Temple's inequality for a quartic single well

(a) A particle on the line has H = −d²/dx² + V with V = x⁴ − x³/5 + x/4 (ħ²/2m = 1). E₀ is its lowest energy. Enclose E₀ from the mean and variance of H in simple states, with a proved bound on the next level.
(b) As in (a), with V = x⁴ − x³/5 + 2x.

Bounds are rounded outwards (lower ones down, upper ones up), and ρ is rounded down. Gaps and percentages come from the rounded numbers as printed.

(a) Let E₁ be the next level. The harmonic potential V₀ = 9x²/4 has levels eₙ = (3/2)(2n + 1). Since
  V − V₀ + 11/8 = x⁴ − x³/5 − 9x²/4 + x/4 + 11/8 = (x² − x/10 − 7/6)² + (1/200)(x + 5/3)² + 41x²/600 ≥ 0
min–max gives E₁ ≥ 9/2 − 11/8 = 25/8.

If E₁ ≥ ρ, then (H − E₀)(H − ρ) ≥ 0, so a state of mean energy η < ρ and variance σ² gives Temple's bounds η − σ²/(ρ − η) ≤ E₀ ≤ η. Take ρ = 25/8.

For ψ = φ = e^(−3x²/4), (H − 1)ψ = (x⁴ − x³/5 − 9x²/4 + x/4 + 1/2)φ. Averaging over the normalized φ², x is Gaussian with mean 0 and variance 1/3, so ⟨x⟩ = 0, ⟨x²⟩ = 1/3, ⟨x³⟩ = 0, ⟨x⁴⟩ = 1/3, ⟨x⁵⟩ = 0, ⟨x⁶⟩ = 5/9, ⟨x⁷⟩ = 0 and ⟨x⁸⟩ = 35/27. Then
  (ψ, (H − 1)ψ) = ⟨x⁴ − x³/5 − 9x²/4 + x/4 + 1/2⟩ = 1/3 − 3/4 + 1/2 = 1/12
  ‖(H − 1)ψ‖² = ⟨x⁸ − 2x⁷/5 − 223x⁶/50 + 7x⁵/5 + 477x⁴/80 − 53x³/40 − 35x²/16 + x/4 + 1/4⟩ = 35/27 − 223/90 + 159/80 − 35/48 + 1/4 = 353/1080
so η = 1 + 1/12 = 13/12 and σ² = 353/1080 − (1/12)² = 691/2160. Thus E₀ ≥ 13/12 − (691/2160)/(25/8 − 13/12) = 8173/8820 > 0.926.

So 0.926 ≤ E₀ ≤ 1.084, a gap of 14% of the zero-point energy (1.12). Numerically (uncertified) E₀ ≈ 1.0592. On the same scale the lower bound misses it by 12%, and the upper by 2.2%. Weinstein's η − σ, which is first order in σ, gives only E₀ ≥ 0.517 for this state.

(b) The harmonic potential V₀ = 16x²/9 + 16x/9 has levels eₙ = (4/3)(2n + 1) − 4/9. Since
  V − V₀ + 7/8 = x⁴ − x³/5 − 16x²/9 + 2x/9 + 7/8 = (x² − x/10 − 9/10)² + (11/900)(x + 19/11)² + 113/3960 ≥ 0
min–max gives E₁ ≥ 32/9 − 7/8 = 193/72.

Take ρ = 8/3.

For ψ = φ = e^(−(x + 1/2)²), (H − 1)ψ = (x⁴ − x³/5 − 4x² − 2x)φ. Averaging over the normalized φ², x is Gaussian with mean −1/2 and variance 1/4, so ⟨x⟩ = −1/2, ⟨x²⟩ = 1/2, ⟨x³⟩ = −1/2, ⟨x⁴⟩ = 5/8, ⟨x⁵⟩ = −13/16, ⟨x⁶⟩ = 19/16, ⟨x⁷⟩ = −29/16 and ⟨x⁸⟩ = 191/64. Then
  (ψ, (H − 1)ψ) = ⟨x⁴ − x³/5 − 4x² − 2x⟩ = 5/8 + 1/10 − 2 + 1 = −11/40
  ‖(H − 1)ψ‖² = ⟨x⁸ − 2x⁷/5 − 199x⁶/25 − 12x⁵/5 + 84x⁴/5 + 16x³ + 4x²⟩ = 191/64 + 29/40 − 3781/400 + 39/20 + 21/2 − 8 + 2 = 1131/1600
so η = 1 − 11/40 = 29/40 and σ² = 1131/1600 − (11/40)² = 101/160. Thus E₀ ≥ 29/40 − (101/160)/(8/3 − 29/40) = 3727/9320 > 0.39.

So 0.39 ≤ E₀ ≤ 0.73, a gap of 19% of the zero-point energy (1.75). Numerically (uncertified) E₀ ≈ 0.655. On the same scale the lower bound misses it by 15%, and the upper by 4.3%. Weinstein's η − σ, which is first order in σ, gives only E₀ ≥ −0.07 for this state.